Lehmann's bounds on two ¹A₁ levels of Be₃¹⁰⁺ (isosceles triangle with apex angle 90°, R = 0.4 bohr)

Two electrons move in the continuum around fixed nuclei: Be(1) and Be(3) are each a distance R from Be(2), at an angle of 90°, where R = 0.4. In atomic units Ĥ = h₁ + h₂ + 1/r₁₂, with h = −∇²/2 − 4/r_Be(1) − 4/r_Be(2) − 4/r_Be(3). Energies omit the nuclear repulsion, 2·16/0.4 + 16/0.5657 ≈ 108.284. The point group is C2v, with Be(1) at (0, 0.28, −0.09), Be(2) at (0, 0, 0.19) and Be(3) at (0, −0.28, −0.09). In the sector ¹A₁ (totally symmetric), the levels are E₀ ≤ E₁ ≤ …, with each multiplet counted once. Enclose the lowest few together.

Energy bounds are rounded outwards (lower ones and ρ down, upper ones up), and certified gaps are rounded up. The height above E₀ and its percentage come from the printed bounds.

The states of h below −3.34 are counted by the eigenvalues above 1 of its Birman–Schwinger kernel. Expanding that in 1950 Sturmians, with a bound on the rest, shows that eigenvalue number 31 is at most 0.96, so there are only 30: 13×a₁ + 7×b₂ + 7×b₁ + 3×a₂. Gaussian orbitals |i⟩ approximate those, and 5×a₁ + 2×b₂ + a₂ + 2×b₁ more allow for correlation. Bounds on their residuals prove h ≥ Σ eᵢ|i⟩⟨i| − 3.34(1 − P), where P projects on all 40. These are the main ones used below, with their radius about the centre of charge, their mean inverse distance from each kind of centre (which shows where they sit) and their e:

orbital | √⟨r²⟩ | ⟨1/r_Be(1)⟩ | ⟨1/r_Be(2)⟩ | e
1a₁ | 0.336 | 3.15 | 4.09 | −29.475
1b₂ | 0.473 | 3.33 | 2.29 | −19.449
2a₁ | 0.513 | 2.32 | 3.14 | −16.414
3a₁ | 0.86 | 1.46 | 1.72 | −11.102
4a₁ | 0.86 | 1.64 | 1.44 | −8.881
5a₁ | 1.0 | 1.17 | 1.25 | −7.532
6a₁ | 1.2 | 1.07 | 1.25 | −7.305

Without repulsion a configuration has its bare energy, the sum of its e. A state with an electron outside P is only known to lie above −29.475 − 3.34 = −32.815, a ceiling on every bound from these orbitals. Bazley's projection restores part of the repulsion: by Cauchy–Schwarz, 1/r₁₂ is at least the operator that is (Q r₁₂ Q)⁻¹ on a set Q of configurations and 0 elsewhere, so that replacement lowers every level.

Alone in Q, a configuration is lifted by 1/⟨r₁₂⟩, which is less than its true ⟨1/r₁₂⟩, while the others stay at their bare energies. The lowest few are:

sector | configuration | bare | ⟨r₁₂⟩ | bare + 1/⟨r₁₂⟩ | ⟨1/r₁₂⟩
¹A₁ | (1a₁)² | −29.475 − 29.475 = −58.950 | 0.4321 | −56.64 | 3.01
¹A₁ | 1a₁ 2a₁ | −29.475 − 16.414 = −45.889 | 0.4983 | −43.88 | 2.73
¹A₁ | 1a₁ 3a₁ | −29.475 − 11.102 = −40.577 | 0.8413 | −39.39 | 1.66
¹A₁ | (1b₂)² | −19.449 − 19.449 = −38.898 | 0.5977 | −37.22 | 2.37
¹A₁ | 1a₁ 4a₁ | −29.475 − 8.881 = −38.356 | 0.8583 | −37.19 | 1.51
¹A₁ | 1a₁ 5a₁ | −29.475 − 7.532 = −37.007 | 1.005 | −36.01 | 1.23
¹A₁ | 1a₁ 6a₁ | −29.475 − 7.305 = −36.780 | 1.152 | −35.91 | 1.15

That projection supplies a ρ ≤ Eₙ. Take the lowest n Ritz functions ψ of K correlated Gaussians, with upper bounds λ and residuals r = (Ĥ − λ)ψ. If their matrix of (Ĥ − x)(Ĥ − ρ) has k negative eigenvalues, then at least k levels lie between x and ρ, so Eₙ₋ₖ > x. That is Lehmann's bound. Even with half its kinetic energy, h is certified to stay above −39. So with T the electrons' kinetic energy and any s > 0, Ĥ + c ≥ (T + s)/2 for c = 78 + s/2. Dividing the product by Ĥ + c gives a weighted bound, in which (ρ + c)μ takes the place of ‖r‖² when x is near λ, for a certified μ ≥ 2⟨r|(T + s)⁻¹|r⟩. For comparison, "one by one" estimates the gap from applying that to single functions from the top down, each taking as its ρ the better of the result for the level above and Bazley's bound on it.

¹A₁ has 18·19/2 (a₁⊗a₁) + 9·10/2 (b₂⊗b₂) + 9·10/2 (b₁⊗b₁) + 4·5/2 (a₂⊗a₂) = 271 configurations. With Q made from the lowest orbitals:

orbitals | size of Q | E₀ ≥ | E₁ ≥ | E₂ ≥
1 | 1 | −56.636 | −45.889 | −40.577
2 | 2 | −56.573 | −45.889 | −40.577
3 | 4 | −56.527 | −43.851 | −40.577
4 | 5 | −56.514 | −43.851 | −40.577
6 | 12 | −56.449 | −43.826 | −39.324
9 | 18 | −56.438 | −43.810 | −39.310
13 | 34 | −56.424 | −43.734 | −39.303
30 | 153 | −56.391 | −43.698 | −39.227
35 | 202 | −56.359 | −43.578 | −39.220
40 | 271 | −56.197 | −43.461 | −39.076

Take n = 2, ρ = −39.08, s = 20 and c = 88. In brackets is each Ritz value's gap to its weighted lower bound, with both rounded outwards:

K | λ₀ | λ₁ | seconds
8 | −55.756 (1.383) | −42.878 (6.863) | 0.7
16 | −55.921 (0.453) | −43.144 (2.462) | 1.5
32 | −55.981 (0.090) | −43.241 (0.537) | 3.2
64 | −55.991 (0.018) | −43.260 (0.084) | 7.9
128 | −55.9936 (0.0021) | −43.263 (0.014) | 23
256 | −55.99385 (0.00027) | −43.2636 (0.0022) | 84

At K = 256, the certified gaps compare with the estimates from the matrix's diagonal alone:

level | ‖r‖²/(ρ − λ) | unweighted gap | μ(ρ + c)/(ρ − λ) | weighted gap | one by one
E₀ | 4.47/16.91385 ≈ 0.26 | 0.27 | 9.03×10⁻⁵·48.92/16.91385 ≈ 0.00026 | 0.00027 | 0.00032
E₁ | 3.86/4.1836 ≈ 0.92 | 0.93 | 0.000175·48.92/4.1836 ≈ 0.0020 | 0.0022 | 0.0020

level | leading configurations (uncertified) | best enclosure | height above E₀
E₀ | (1a₁)² over 99% | [−55.99412, −55.99385] | —
E₁ | 1a₁ 2a₁ 98% | [−43.2658, −43.2636] | [12.72805, 12.73052] (±0.0097%)